Bounds on ground-state correlations in the t–J model on the tetragonal lattice of chains at n = 1/2

Spin-½ electrons move on an infinite three-dimensional lattice, and the operators c are projected so that no site is doubly occupied. The bond vectors, in the lattice basis, are of two types:
  α (chains): (1,0,0), with t = 1, J = 0.2
  β (between chains): (0,1,0), (0,0,1), with t = 0.7, J = 0.1
Each site has six bonds.

  H = Σ_bonds [−t T_ij + J(S_i·S_j − (1/4) n_i n_j)],

with T_ij = Σ_σ (c†_iσ c_jσ + h.c.), n_i = n_i↑ + n_i↓ and S_i the spin at i. There are n = 1/2 electrons per site, and e is the ground-state energy per site. What can be proved about ⟨n(000) n(100)⟩ and ⟨S(000)·S(001)⟩ and about other local means, in any ground state averaged over the translations and point symmetries of H? Sites are named by position, so 100 is the site at (1,0,0).

Bounds and proved ranges are rounded outwards (lower ends down, upper ends up), and a tiny safety margin can shift even round values. Percentages and ratios come from the printed numbers.

Averaging also over spin rotations changes none of the means bounded here. The state's expectation values (moments) have the given density, and obey four more kinds of constraint. Minimizing and maximizing a mean over all symmetric moments that do so is a semidefinite program, whose dual certifies the range.

Positivity: ⟨O†O⟩ ≥ 0 for every O on one bond, and for all linear combinations of the following. Operators are taken from windows: those of radius 0 to 2, counted in bonds, around the sites 000 100 200 hold 3, 17 and 51 sites. The largest supplies c_i. That of radius 1 supplies S_i; n_i; c†_i c_j; c_i c_j; ñ_i c_j; S_i c_j; S_i S_j. Here a pair i, j is a bond; ñ_i = n_i − 2/3. Adjoints and all spin components are included. These involve 793 moments and give e ≥ −1.064.

Energy: a ground state lies below every trial state. Uncorrelated sites, filled at random, have energy −0.025. A Fermi sea with one fixed spin direction on each site (a net spin of 0.25 per site) gives e ≤ −0.815. Separate rods holding 2/3 of the bonds, in matrix-product states of bond dimension 50, give e ≤ −0.764. So the moments' energy is held below −0.815.

Stationarity: ⟨[H, O]⟩ = 0 for every number-conserving O. A search among O of low degree gave no independent equations with no new moments.

Stability: the state is a ground state of H − μN for some chemical potential μ, so ⟨O†[H − μN, O]⟩ ≥ 0. This is imposed for linear combinations of one-site operators from the window of radius 1. Since μ is unknown, they have to conserve N. For Hermitian O it is the sum rule ⟨[O, [H, O]]⟩ ≥ 0:
  O = n(000) gives 2.8⟨T(000,001)⟩ + 2⟨T(000,100)⟩ ≥ 0;
  O = Sᶻ(000) gives 0.7⟨T(000,001)⟩ − (4/15)⟨S(000)·S(001)⟩ + 0.5⟨T(000,100)⟩ − (4/15)⟨S(000)·S(100)⟩ ≥ 0.

The table has the proved ranges as constraints are added, and then as some are weakened again.
constraints | ⟨n(000) n(100)⟩ | ⟨S(000)·S(001)⟩ | seconds
single bonds and energy | 0.000 to 0.501 | −0.376 to 0.126 | <0.1
positivity and energy | 0.073 to 0.356 | −0.154 to 0.086 | 11
+ stationarity | 0.073 to 0.356 | −0.154 to 0.086 | 9
+ stability | 0.073 to 0.356 | −0.154 to 0.086 | 9
no energy ceiling | 0.000 to 0.501 | −0.202 to 0.121 | 7
no energy ceiling and no stability | 0.000 to 0.501 | −0.202 to 0.126 | 5
For ⟨n(000) n(100)⟩, stationarity leaves the range as it is. With no ceiling it is 1.8 times as wide. For ⟨S(000)·S(001)⟩, stationarity leaves the range as it is. With no ceiling it is 1.3 times as wide.

With all constraints, the proved ranges are these, beside uncertified values.
mean | bonds apart | proved range | best trial state
⟨T(000,100)⟩ | 1 | 0.026 to 0.684 | 0.428
⟨T(000,001)⟩ | 1 | 0.060 to 0.538 | 0.277
⟨T(000,200)⟩ | 2 | −0.520 to 0.640 | 0.000
⟨T(001,010)⟩ | 2 | −0.368 to 0.468 | 0.000
⟨T(000,101)⟩ | 2 | −0.135 to 0.299 | 0.000
⟨S(000)·S(001)⟩ | 1 | −0.154 to 0.086 | 0.058
⟨S(000)·S(100)⟩ | 1 | −0.184 to 0.084 | 0.051
⟨S(001)·S(010)⟩ | 2 | −0.324 to 0.250 | 0.063
⟨S(000)·S(101)⟩ | 2 | −0.277 to 0.250 | 0.063
⟨S(000)·S(200)⟩ | 2 | −0.305 to 0.250 | 0.063
⟨n(000) n(100)⟩ | 1 | 0.073 to 0.356 | 0.204
⟨n(000) n(001)⟩ | 1 | 0.089 to 0.358 | 0.231
⟨n(000) n(101)⟩ | 2 | 0.103 to 0.400 | 0.250
⟨n(001) n(010)⟩ | 2 | 0.060 to 0.440 | 0.250
⟨n(000) n(200)⟩ | 2 | 0.079 to 0.423 | 0.250
⟨n(000) n(020)⟩ | 2 | 0.046 to 0.455 | 0.250

The sign of the spin correlation is left open for ⟨S(000)·S(001)⟩, ⟨S(000)·S(100)⟩, ⟨S(001)·S(010)⟩, ⟨S(000)·S(101)⟩ and ⟨S(000)·S(200)⟩. The energy itself is known to 32% of the 0.790 gained over the uncorrelated sites: −1.064 ≤ e ≤ −0.815.